Building the Kantorovich potential of three electrons on 11 sites of a square lattice

A finite lattice model has three electrons, at most one per site. The sites are A (1,0), B (2,0), C (3,0), D (1,1), E (2,1), F (3,1), G (0,2), H (1,2), J (2,2), K (3,2), L (2,3):

    A B C
    D E F
  G H J K
      L

The Coulomb pair energy 120/r is rounded to w = 120, 85, 60, 54, 42, 40, 38, 33 at squared distances r² = 1, 2, 4, 5, 8, 9, 10, 13. The mean occupations are ρ = A 0.3, B 0.1, C 0.2, D 0.1, E 0.3, F 0.5, G 0.15, H 0.4, J 0.45, K 0.3, L 0.2. A plan is a mixture of configurations (lists of occupied sites) with these means, and V is the least mean repulsion of any plan. No quantum state with these occupations has less.

The pair energies are
    B   C   D   E   F  G   H   J   K   L
A 120  60 120  85  54 54  60  54  42  38
B     120  85 120  85 42  54  60  54  40
C          54  85 120 33  42  54  60  38
D             120  60 85 120  85  54  54
E                 120 54  85 120  85  60
F                     38  54  85 120  54
G                        120  60  40  54
H                            120  60  85
J                                120 120
K                                     85

Given any potential u on the sites, call a configuration's repulsion minus its sum of u its net energy. If c is the lowest of the 165 net energies, averaging gives V ≥ c + Σ u_i ρ_i. Start from the Hartree potential Σ_{j≠i} w_ij ρ_j, rounded: u = A 165, B 226, C 193, D 247, E 260, F 203, G 169, H 203, J 237, K 222, L 195. The lowest is BDK, with c = 193 − 226 − 247 − 222 = −502, so V ≥ −502 + 633.7 = 131.7.

If every lowest configuration has at most k electrons in a set S, but ρ(S) > k, raising u on S by δ gains δ(ρ(S) − k), until a fuller configuration ties. Each step scans many sets for an S with a large gain. It lists the configurations that are lowest, then one that ties with them soonest and its present net energy.
1. S = AEFHJ has ρ = 1.95 but gets none from BDK. CDJ has 1 there, at 193 − 193 − 247 − 237 = −484, so δ = 18. Now u = (183, 226, 193, 247, 278, 221, 169, 221, 255, 222, 195), c = −502, V ≥ 166.8.
2. S = ACFGHJKL has ρ = 2.5 but gets at most 2 from BDK, CDJ. CHK has 3 there, at 162 − 193 − 221 − 222 = −474, so δ = 28. Now u = (211, 226, 221, 247, 278, 249, 197, 249, 283, 250, 223), c = −558, V ≥ 180.8.
3. S = EFHJL has ρ = 1.85 but gets 1 from CDJ, CHK. DFL has 2 there, at 168 − 247 − 249 − 223 = −551, so δ = 7. Now u = (211, 226, 221, 247, 285, 256, 197, 256, 290, 250, 230), c = −565, V ≥ 186.75.
4. S = EGHJL has ρ = 1.5 but gets 1 from CDJ, CHK, DFL. CGJ has 2 there, at 147 − 221 − 197 − 290 = −561, so δ = 4. Now u = (211, 226, 221, 247, 289, 256, 201, 260, 294, 250, 234), c = −569, V ≥ 188.75.
5. S = BCEFHJL has ρ = 2.15 but gets 2 from CDJ, CGJ, CHK, DFL, EHK. CEL has 3 there, at 183 − 221 − 289 − 234 = −561, so δ = 8. Now u = (211, 234, 229, 247, 297, 264, 201, 268, 302, 250, 242), c = −585, V ≥ 189.95.
6. S = BFHJ has ρ = 1.45 but gets at most 1 from CDJ, CEL, CGJ, CHK, DFL, EHK. AFJ has 2 there, at 193 − 211 − 264 − 302 = −584, so δ = 1. Now u = (211, 235, 229, 247, 297, 265, 201, 269, 303, 250, 242), c = −586, V ≥ 190.4.
7. S = AGHL has ρ = 1.05 but gets at most 1 from AFJ, BHK, CDJ, CGJ, CHK, DFL, EHK, FGJ. FHL has 2 there, at 193 − 265 − 269 − 242 = −583, so δ = 3. Now u = (214, 235, 229, 247, 297, 265, 204, 272, 303, 250, 245), c = −589, V ≥ 190.55.
8. S = ABCDEFGH has ρ = 2.05 but gets 2 from AFJ, BHK, CGJ, CHK, DFL, EHK, FGJ, FHL. CEH has 3 there, at 212 − 229 − 297 − 272 = −586, so δ = 3. Now u = (217, 238, 232, 250, 300, 268, 207, 275, 303, 250, 245), c = −595, V ≥ 190.7.
9. S = BEJL has ρ = 1.05 but gets at most 1 from AFJ, BHK, CEH, CGJ, CHK, DFL, EHK, FGJ, FHL. CEL has 2 there, at 183 − 232 − 300 − 245 = −594, so δ = 1. Now u = (217, 239, 232, 250, 301, 268, 207, 275, 304, 250, 246), c = −596, V ≥ 190.75.

The lowest configurations can now be mixed into ρ, and such a plan attains the bound:
probability | configuration | repulsion | sum of u
0.3 | AFJ | 54 + 54 + 85 = 193 | 789
0.2 | EHK | 85 + 85 + 60 = 230 | 826
0.1 | BHK | 54 + 54 + 60 = 168 | 764
0.1 | CGJ | 33 + 54 + 60 = 147 | 743
0.1 | DFL | 60 + 54 + 54 = 168 | 764
0.05 | CEH | 85 + 42 + 85 = 212 | 808
0.05 | CEL | 85 + 38 + 60 = 183 | 779
0.05 | FGJ | 38 + 85 + 60 = 183 | 779
0.05 | FHL | 54 + 54 + 85 = 193 | 789
Hence V = 0.3·193 + 0.2·230 + 0.1·168 + 0.1·147 + 0.1·168 + 0.05·212 + 0.05·183 + 0.05·183 + 0.05·193 = 190.75, which is 126.13 below the mean field, Σ_{i<j} w_ij ρ_i ρ_j ≈ 316.88. Relative to that 126.13, the gap was 47% initially, 7.9% after step 2, 0.63% after step 5, 0.16% after step 7 and 0.040% after step 8.

An error in the potential leaves the bound valid, at this price:
change | a lowest configuration | change in c | change in Σ u_i ρ_i | loss
u_F + 5 | AFJ | −5 | 2.5 | 2.5
u_F − 5 | BHK | 0 | −2.5 | 2.5
u_H + 5 | BHK | −5 | 2 | 3
u_H − 5 | AFJ | 0 | −2 | 2
u_E + 5 | CEH | −5 | 1.5 | 3.5
u_E − 5 | AFJ | 0 | −1.5 | 1.5
u_C + 5 | CEH | −5 | 1 | 4
u_C − 5 | AFJ | 0 | −1 | 1